The mixture A₅B₃ in a three-dimensional trap, with Coulomb forces

Five bosons A of mass 1 and three bosons B of mass 3 move in ℝ³, each with p²/2m + ½mx² (ħ = ω = 1). A pair at distance r has V = 0.1/r for AA, V = 0.1/r for AB and V = 0.1/r for BB. E is the ground-state energy.

Bounds, including those on the pairs' levels, are rounded outwards (lower ones down, upper ones up). The gap and percentages come from the printed numbers.

The total mass is 5 + 9 = 14. Post's identity makes H − 3/2 a sum of pair terms ½wp² + ½kr² + V, with k = mm′/14 and w = (m + m′)²/(14mm′). Bazley's projection certifies their levels.
pair | number | k | w | √(wk) | first order | level ≥
AA | 10 | 1/14 | 2/7 | 0.14286 | 0.2143 + 0.0798 | 0.2891
AB | 15 | 3/14 | 8/21 | 0.2857 | 0.4286 + 0.0977 | 0.5224
BB | 3 | 9/14 | 2/7 | 0.4286 | 0.6429 + 0.1382 | 0.7759
So E ≥ 1.5 + 10 × 0.2891 + 15 × 0.5224 + 3 × 0.7759 = 14.5547.

The internal kinetic energy of A₅ and B₃ can be reshared, since any normalized mix of pᵢ − P/N, pⱼ − P′/N′ and two species' relative momentum is conjugate to r, with P and P′ their total momenta. A share s from N bosons of total mass M gives like pairs w = 4s/M, and n unlike pairs √w = Σ√(s(N − 1)²/Mn) + √((M + M′)²/14MM′n). A gives 0.33 (was 5/14) to AA and 0.67 (was 9/14) to AB; B gives 0.36 (was 5/14) to AB and 0.64 (was 9/14) to BB (0.19 s to optimize).
pair | w, rounded down | √(wk) | first order | level ≥
AA | 0.33 × 4/5 ≥ 0.26400 | 0.1373 | 0.2060 + 0.0814 | 0.2820
AB | [√(0.67 × 16/75) + √(0.36 × 4/135) + √(14/675)]² ≥ 0.39107 | 0.28948 | 0.4342 + 0.0971 | 0.5275
BB | 0.64 × 4/9 ≥ 0.28444 | 0.4276 | 0.6414 + 0.1384 | 0.7746
Now E ≥ 1.5 + 10 × 0.2820 + 15 × 0.5275 + 3 × 0.7746 = 14.5563.

From above take exp(−½Σar²), with a = 0.06 for AA, 0.19 for AB and 0.58 for BB. A pair has ⟨r²⟩ = (3/2)R and ⟨1/r⟩ = 2/√(πR), where R is its resistance in a network of conductances a. Modes within A have stiffness 5 × 0.06 + 3 × 0.19 = 0.87 and within B have stiffness 5 × 0.19 + 3 × 0.58 = 2.69. Energies are rounded up.
pair | R | (3/4)a(1/m + 1/m′) | (3/4)kR | ⟨V⟩ | all such pairs
AA | 2/0.87 ≈ 2.2989 | 0.09000 | 0.12316 | 0.07443 | 2.87590
AB | (4/5)/0.87 + (2/3)/2.69 + 1/2.850 ≈ 1.51825 | 0.19000 | 0.24401 | 0.09158 | 7.88385
BB | 2/2.69 ≈ 0.7435 | 0.29000 | 0.35848 | 0.13087 | 2.33805
With the centre of mass, E ≤ 14.5978.

So 14.5563 ≤ E ≤ 14.5978. The gap 0.0415 is 1.7% of the trial state's Σ|⟨V⟩| = 2.51, and resharing closed 4% of Post's. Gaussians of the unrounded widths overshoot the reshared levels by totals of 0.0172 for AA, 0.0191 for AB and 0.0050 for BB, leaving 0.0002 for the trial state's extra kinetic energy and rounding.

Scaling every V gives:
V for AB | A's share to AB | Post | reshared | upper
0.02/r | 0.65 | 12.529 | 12.529 | 12.533
0.4/r | 0.69 | 21.113 | 21.117 | 21.611